The one-dimensional exponential model of [He–Li–H]²⁺

Four electrons on a continuous line repel by w(r) = exp(−r/3), in atomic units. Fixed nuclei of charges 2, 3 and 1 at x = −2.5, 0.5 and 2.5 attract each with v(x) = −2 exp(−|x + 2.5|/3) − 3 exp(−|x − 0.5|/3) − exp(−|x − 2.5|/3). E is the lowest singlet, and E′ the lowest triplet. Nuclear repulsion is not included.

Bounds, including those on v and orbital energies, are rounded outwards (lower ones down, upper ones up). Gaps come from the printed numbers.

Cutting the line at ±10 with Neumann conditions can only lower E, and v ≥ −0.271 outside. With one, two, three or four electrons out there, their repulsion dropped and the rest bounded as below, the energy is at least −8.393 − 0.271 = −8.664, −6.414 − 2 × 0.271 = −6.956, −3.569 − 3 × 0.271 = −4.382 or −4 × 0.271 = −1.084. So a lower bound for |x| < 10 holds on the whole line, up to −8.664.

At the nuclei, v(−2.5) = −2 − 3 exp(−1) − exp(−5/3) = −3.293, v(0.5) = −2 exp(−1) − 3 − exp(−2/3) = −4.249 and v(2.5) = −2 exp(−5/3) − 3 exp(−2/3) − 1 = −2.918. Inside the cuts, orbitals 1 to 6 have energies of at least −3.569, −2.945, −2.514, −2.030, −1.565, −1.213. Dropping w gives E ≥ −2 × 3.569 − 2 × 2.945 = −13.028.

A preliminary trial state gives E ≤ −9.8. Bazley's inequality w ≥ P[P(w + c)⁻¹P]⁻¹P − c holds for any projection P and shift c > 0. If P keeps the orbital products with energy under the cutoff −9.8 + 6c, all others stay at or above −9.8, and a finite matrix gives the bound. Projected singly, the pairs in the orbitals (1,1,2,2), even or odd under exchange, would trade means for harmonic means:
pair | number | ⟨w⟩ | 1/⟨1/(w + 0.1)⟩ − 0.1
(1,1) even | 1 | 0.748 | 0.710
(1,2) odd | 3 | 0.567 − 0.074 ≈ 0.493 | 0.454
(1,2) even | 1 | 0.567 + 0.074 ≈ 0.641 | 0.577
(2,2) even | 1 | 0.599 | 0.499
First order is about −13.028 + 0.748 + 3 × 0.493 + 0.641 + 0.599 ≈ −9.561. The cutoff −9.2 keeps 98 singlets and gives −9.809. The best trial state's main configurations in the first eight orbitals have these uncertified weights.
orbitals | energy | in that matrix's lowest state | in the best trial state
(1,1,2,2) | −2 × 3.569 − 2 × 2.945 = −13.028 | 0.7477 | 0.7460
(1,1,2,4) | −2 × 3.569 − 2.945 − 2.030 = −12.113 | 0.1261 | 0.1266
(1,2,2,3) | −3.569 − 2 × 2.945 − 2.514 = −11.973 | 0.0724 | 0.0728
(1,1,2,3) | −2 × 3.569 − 2.945 − 2.514 = −12.597 | 0.0190 | 0.0188
(1,1,3,3) | −2 × 3.569 − 2 × 2.514 = −12.166 | 0.0176 | 0.0178
(1,1,2,6) | −2 × 3.569 − 2.945 − 1.213 = −11.296 | 0.0030 | 0.0030
(1,2,3,3) | −3.569 − 2.945 − 2 × 2.514 = −11.542 | 0.0029 | 0.0029
all others | – | 0.0113 | 0.0121

Rayleigh–Ritz with walls at ±10 gives upper bounds, and gaps are relative to w's effect, 3.22.
c | cutoff | Neumann states | lower | upper | gap | time
0.1 | −9.2 | 98 | −9.8086 | −9.8027 | 0.18% | 60 ms
0.3 | −8 | 262 | −9.8058 | −9.8031 | 0.084% | 0.10 s
0.7 | −5.6 | 1218 | −9.80435 | −9.80338 | 0.030% | 0.83 s
So −9.80435 ≤ E ≤ −9.80338. Removing electrons in turn (the least spin is lowest, by Lieb–Mattis) leaves [He–Li–H]³⁺ in [−8.39209, −8.39161], costing 1.41129 to 1.41274, then [He–Li–H]⁴⁺ in [−6.41370, −6.41369], costing 1.97791 to 1.97840, then [He–Li–H]⁵⁺ in [−3.56845, −3.56844], costing 2.84524 to 2.84526.

The same method encloses the other state.
state | bound without w (inside the cuts) | main orbitals and weight | lower | upper | minus E
lowest triplet | −12.597 | (1,1,2,3), 78% | −9.5786 | −9.5772 | [0.22478, 0.22715]

Moving the three nuclei gives:
spacings | nuclear repulsion | that plus E | E′ − E
2, 1 | 3w(1) + 6w(2) + 2w(3) = 5.9659 | [−5.1638, −5.1618] | [0.4213, 0.4253]
2.5, 1.5 | 3w(1.5) + 6w(2.5) + 2w(4) = 4.9544 | [−5.5025, −5.5007] | [0.3205, 0.3239]
3, 2 | 3w(2) + 6w(3) + 2w(5) = 4.125279 | [−5.67908, −5.67810] | [0.22478, 0.22715]
3.5, 2.5 | 3w(2.5) + 6w(3.5) + 2w(6) = 3.4429 | [−5.7697, −5.7672] | [0.1483, 0.1532]
4.5, 3.5 | 3w(3.5) + 6w(4.5) + 2w(8) = 2.4120 | [−5.8336, −5.8310] | [0.0583, 0.0631]
The total falls at each step outwards.